Electron capture from hydrogen (n = 4) into B⁴⁺ (n = 16)

An electron in ℝ³ has H = −½Δ − 5/r_A − 1/r_B in atomic units, with A and B fixed R apart. In ξ = (r_A+r_B)/R and η = (r_B−r_A)/R, the level 19xσ of BH⁵⁺ has axial angular momentum m = 0, no node in ξ and 18 nodes in η, and 20yσ has one more in η (the names are those of the united atom). How close do their energies E come for 170 ≤ R ≤ 270?

Bounds are rounded outwards (lower ones down, upper ones up). Percentages and the tables' bounds on the gap come from the printed numbers.

A's n = 16 parabolic state with n₁ = 0, n₂ = 15 has E ≈ −0.04883 − 1/R − 72/R² − 5606/R³, and B's n = 4 state with n₂ = 3 has E ≈ −1/32 − 5/R − 90/R² − 1560/R³. To order 1/R these uncertified curves meet at 4/(9/512) = 228, and with all their terms at 228. Their combinations have 15 + 3 = 18 or 19 nodes in η.

With E = −2p²/R², 2r_Ar_B(H−E) is the sum of X = −∂(ξ²−1)∂ + p²(ξ²−1) − 6Rξ on ξ > 1 and Y = −∂(1−η²)∂ + p²(1−η²) − 4Rη on |η| < 1. Both levels use X's lowest eigenvalue α, with Y's 19th or 20th β. Those never coincide, so 19xσ and 20yσ can't cross. As α + β grows with p and vanishes at a level, the level is above a trial energy exactly when α + β > 0 there. On Laguerre and Legendre series, X and Y are diagonal plus a sum of squares. Dropping the squares beyond a cut gives exact floors under α and β, and zeroing the coefficients beyond it gives ceilings.
At R = 224.207 and p = 37.36783, 19xσ has α ≤ −1290.0057 and β ≤ 1290.0055, so α + β ≤ −0.0002, and 20yσ has α ≥ −1290.00573 and β ≥ 1290.00578, so α + β ≥ 0.00005. In Y, 1396(1−η²) − 896.8η crests at η = −0.32 with the value 1540.0, 250.0 above 19xσ's β ≈ 1290.0, so the electron has to tunnel from B to A.

At 224.207, cuts at N Laguerre and L Legendre terms give:
N | L | 19xσ | 20yσ | apart by at least | time
3 | 50 | [−0.05587, −0.05555] | [−0.05579, −0.05548] | overlap | 30 ms
4 | 54 | [−0.0555591, −0.0555555] | [−0.0555560, −0.0555545] | overlap | 40 ms
4 | 58 | [−0.05555591, −0.05555556] | [−0.05555571, −0.05555553] | overlap | 40 ms
5 | 58 | [−0.055555580, −0.055555566] | [−0.055555548, −0.055555537] | 0.000000018 | 40 ms
5 | 62 | [−0.0555555701, −0.0555555680] | [−0.0555555415, −0.0555555394] | 0.0000000265 | 40 ms
6 | 62 | [−0.0555555682, −0.0555555681] | [−0.0555555395, −0.0555555394] | 0.0000000286 | 40 ms

From 170 to 270 the two trade places. The last column has each one's probability (uncertified) of being on B's side of the crest in Y's potential.
R | 19xσ | 20yσ | gap ≤ | on B
170 | [−0.0644, −0.0643] | [−0.0600, −0.0599] | 0.0045 | >0.99, 0.03
224.206 | [−0.055555675, −0.055555674] | [−0.055555599, −0.055555598] | 7.7×10⁻⁸ | 0.96, 0.04
224.2066 | [−0.055555607, −0.055555606] | [−0.055555568, −0.055555567] | 4.0×10⁻⁸ | 0.85, 0.15
224.207 | [−0.05555556812, −0.05555556811] | [−0.05555553947, −0.05555553946] | 2.87×10⁻⁸ | 0.47, 0.53
224.2073 | [−0.055555548, −0.055555547] | [−0.055555511, −0.055555510] | 3.8×10⁻⁸ | 0.19, 0.81
224.208 | [−0.055555511, −0.055555510] | [−0.055555432, −0.055555431] | 8.0×10⁻⁸ | 0.03, 0.97
270 | [−0.0540, −0.0539] | [−0.0512, −0.0511] | 0.0029 | <0.01, >0.99

A table says nothing between its rows, but the product RE falls as R grows, by the virial theorem. So on a stretch [x, y] the gap is at least (y × 20yσ's floor at y − x × 19xσ's ceiling at x)/y. For instance,
on [257, 270], (257×0.0543 − 270×0.0512)/270 ≥ 0.000485;
on [247.7, 257], (247.7×0.0546 − 257×0.0523)/257 ≥ 0.000324;
on [241, 247.7], (241×0.0548 − 247.7×0.0531)/247.7 ≥ 0.000217;
on [224.207025, 224.207068], (224.207025×0.0555555661 − 224.207068×0.0555555336)/224.207068 ≥ 2.18×10⁻⁸;
on [224.206984, 224.207025], (224.206984×0.0555555694 − 224.207025×0.0555555374)/224.207025 ≥ 2.18×10⁻⁸;
on [224.206943, 224.206984], (224.206943×0.0555555728 − 224.206984×0.0555555409)/224.206984 ≥ 2.17×10⁻⁸;
on [174, 189], (174×0.0635 − 189×0.0578)/189 ≥ 0.000660;
on [170, 174], (170×0.0643 − 174×0.0594)/174 ≥ 0.00342.
86 stretches prove a gap of at least 2.00×10⁻⁸, 107 stretches (5.3 s) prove 2.60×10⁻⁸, and 174 stretches (8.8 s) prove 2.82×10⁻⁸. So the least gap is in [2.82×10⁻⁸, 2.87×10⁻⁸], which fixes it to 1.8%; its top end is 9.2×10⁻⁵% of hydrogen's n = 4 binding energy.

The slopes of the two series differ by 4/R² + 36/R³ − 12139/R⁴ = 7.81×10⁻⁵ at R = 224. With that, Landau–Zener theory (no bound) gives even odds of capture in one passage at the radial speed π(2.87×10⁻⁸)²/(2 ln 2 × 7.81×10⁻⁵) = 2.4×10⁻¹¹.